Quantum Max Cut on a wheel of 6 with spokes to alternate sites

On 7 qubits, hᵢⱼ = (1 − SWAPᵢⱼ)/2 projects on a singlet. Bound the top eigenvalue λ of Σ hᵢⱼ over the 9 edges 1–2, 1–6, 1–7, 2–3, 3–4, 3–7, 4–5, 5–6, 5–7.

Bounds are rounded outwards (lower ones down, upper ones up). Percentages come from the printed bounds, and the share of λ that the matching achieves is rounded down.

Any state's score bounds λ from below. A maximum cut, {1,3,5} | {2,4,6,7}, takes every edge, and scores 9/2 as a product state. Singlets on the matching 1–7, 2–3, 4–5 leave 1/4 on the other edges, and score 3 + 6/4 = 4.5.

From above, a star of d edges has Σh ≤ (d+1)/2, so the positive parts of 2⟨h⟩ − 1 form a fractional matching. Its dual, yᵢ + yⱼ ≥ 1 with y = 1 on {1,3,5} (0 elsewhere), gives λ ≤ (9 + 3)/2 = 6.

Squares of Hermitian operators are nonnegative, and expand by h² = h and {hᵢⱼ, hᵢₖ} = (hᵢⱼ + hᵢₖ − hⱼₖ)/2. Images are under the 6 symmetries generated by (2 6)(3 5) and (1 3)(4 6).
  (2 − (h₁₂ + h₁₆ + h₁₇))² = 4 − 2(h₁₂ + h₁₆ + h₁₇) − 0.5(h₂₆ + h₂₇ + h₆₇), weight 1, 3 images
The weighted sum is ≥ 0, with constant 3×4 = 12. Dropping non-edges, each coefficient of −h should reach 2:
  1–2, 1–6, 2–3, 3–4, 4–5, 5–6: 2
  1–7, 3–7, 5–7: 2
So λ ≤ 12/2 = 6.

Diagonalization certifies 5.88557 ≤ λ ≤ 5.88558. Measured from the lower end, the stars are 1.9% off and these squares 1.9%. At level k of a hierarchy, a semidefinite program finds the best sum of squares of degree-k polynomials in Paulis or swaps:
  Pauli level 1 (6 moments): λ ≤ 9.0001, 53% off
  swap level 1 (28 moments): λ ≤ 5.9154, 0.51% off
  Pauli level 2 (28 moments): λ ≤ 5.8931, 0.13% off
  swap level 2 (51 moments, 0.3 s): λ ≤ 5.88558, <0.001% off

Uncertified ⟨h⟩ at swap level 1 (in brackets, the top eigenstate), for one edge of each symmetry class: 0.67 (0.66) on 1–2, 0.63 (0.63) on 1–7.

Total spin 7/2 scores 0. For each lower total spin S, the top eigenvalue, and its bound from swap level 1 with ⟨hS²⟩ = S(S+1)⟨h⟩ imposed:
  S = 5/2, irrep [6,1], dimension 7 − 1 = 6: x/2 ≈ 2.707, where x² − 8x + 14 = 0; bound 2.708
  S = 3/2, irrep [5,2], dimension 21 − 7 = 14: x/2 ≈ 4.686, where x² − 13x + 34 = 0; bound 4.728
  S = 1/2, irrep [4,3], dimension 35 − 21 = 14: x/2 ≈ 5.886, where x⁴ − 28x³ + 271x² − 1056x + 1350 = 0; bound 5.915
Only S = 1/2 has a bound reaching λ.

By the printed squares alone, the matching achieves 4.5/6 ≥ 75.0% of λ.